A Coulomb centre in an anisotropic trap

(a) A particle in three dimensions has H = p₁² + p₂² + p₃² − 2/r + y² + z²/16, with ħ = 1 and momenta p₁, p₂, p₃ along x, y, z. Enclose its lowest energy E₀.
(b) As in (a), with H = p₁² + p₂² + p₃² − 2/r + x² + y² + z²/16.

Bounds are rounded outwards (lower ones down, upper ones up). Gaps and percentages come from the rounded numbers as printed.

(a) Split the coefficient of pᵢ² as sᵢ² + tᵢ². Expanding Σ‖(sᵢ∂ᵢ + κxᵢ/r)ψ‖² ≥ 0 gives Σsᵢ²pᵢ² ≥ (κ/r)Σsᵢ(1 − xᵢ²/r²) − κ², and the last sum is at least that of the two smallest sᵢ, so κ can be set to cancel the Coulomb term. The rest of each kinetic term goes to the trap, as t²p² + w²x² ≥ tw.

All of the kinetic energy: s = (1, 1, 1) needs κ = 2/(1 + 1) = 1, so E₀ ≥ −1.

One share for all axes: s = (12/13, 12/13, 12/13) leaves t = (5/13, 5/13, 5/13), and needs κ = 2/(12/13 + 12/13) = 13/12, so E₀ ≥ −169/144 + 5/13 + 5/52 = −1297/1872 > −0.693.

A share for each axis: s = (1, 4/5, 24/25) leaves t = (0, 3/5, 7/25), and needs κ = 2/(4/5 + 24/25) = 25/22, so E₀ ≥ −625/484 + 3/5 + 7/100 = −3759/6050 > −0.622.

A radial state sees the averages over the axes, (−∇² + V) with V = 17r²/48 − 2/r; call the bracket's lowest level ε. Take ψ = (1 + 2r)φ with φ = e^(−2r), so that ψ′/φ = −4r. Averaging over the normalized φ², ⟨rⁿ⁺¹⟩/⟨rⁿ⟩ = (n + 3)/4, so ⟨1/r⟩ = 2, ⟨r⟩ = 3/4, ⟨r²⟩ = 3/4, ⟨r³⟩ = 15/16 and ⟨r⁴⟩ = 45/32. Then
  norm = ⟨4r² + 4r + 1⟩ = 3 + 3 + 1 = 7
  kinetic = ⟨16r²⟩ = 12
  potential = ⟨17r⁴/12 + 17r³/12 + 17r²/48 − 8r − 8 − 2/r⟩ = 255/128 + 85/64 + 17/64 − 6 − 8 − 4 = −1845/128
and ε ≤ (12 − 1845/128)/7 = −309/896 < −0.344. Hence E₀ ≤ ε ≤ −309/896 < −0.344.

So −0.622 ≤ E₀ ≤ −0.344, a gap of 17% of the kinetic energy (1.65). Numerically (uncertified) E₀ ≈ −0.4495. On the same scale the lower bounds −1.000, −0.693 and −0.622 miss it by 33%, 15% and 10%, and the upper by 6.4%.

(b) All of the kinetic energy: s = (1, 1, 1) needs κ = 2/(1 + 1) = 1, so E₀ ≥ −1.

One share for all axes: s = (4/5, 4/5, 4/5) leaves t = (3/5, 3/5, 3/5), and needs κ = 2/(4/5 + 4/5) = 5/4, so E₀ ≥ −25/16 + 3/5 + 3/5 + 3/20 = −17/80 > −0.213.

A radial state sees the averages over the axes, (−∇² + V) with V = 11r²/16 − 2/r; call the bracket's lowest level ε. Take ψ = (1 + 9r/4)φ with φ = e^(−9r/4), so that ψ′/φ = −81r/16. Averaging over the normalized φ², ⟨rⁿ⁺¹⟩/⟨rⁿ⟩ = 2(n + 3)/9, so ⟨1/r⟩ = 9/4, ⟨r⟩ = 2/3, ⟨r²⟩ = 16/27, ⟨r³⟩ = 160/243 and ⟨r⁴⟩ = 640/729. Then
  norm = ⟨81r²/16 + 9r/2 + 1⟩ = 3 + 3 + 1 = 7
  kinetic = ⟨6561r²/256⟩ = 243/16
  potential = ⟨891r⁴/256 + 99r³/32 + 11r²/16 − 81r/8 − 9 − 2/r⟩ = 55/18 + 55/27 + 11/27 − 27/4 − 9 − 9/2 = −59/4
and ε ≤ (243/16 − 59/4)/7 = 1/16 < 0.063. Hence E₀ ≤ ε ≤ 1/16 < 0.063.

So −0.213 ≤ E₀ ≤ 0.063, a gap of 13% of the kinetic energy (2.13). Numerically (uncertified) E₀ ≈ −0.0092. On the same scale the lower bounds −1.000 and −0.213 miss it by 47% and 9.6%, and the upper by 3.4%.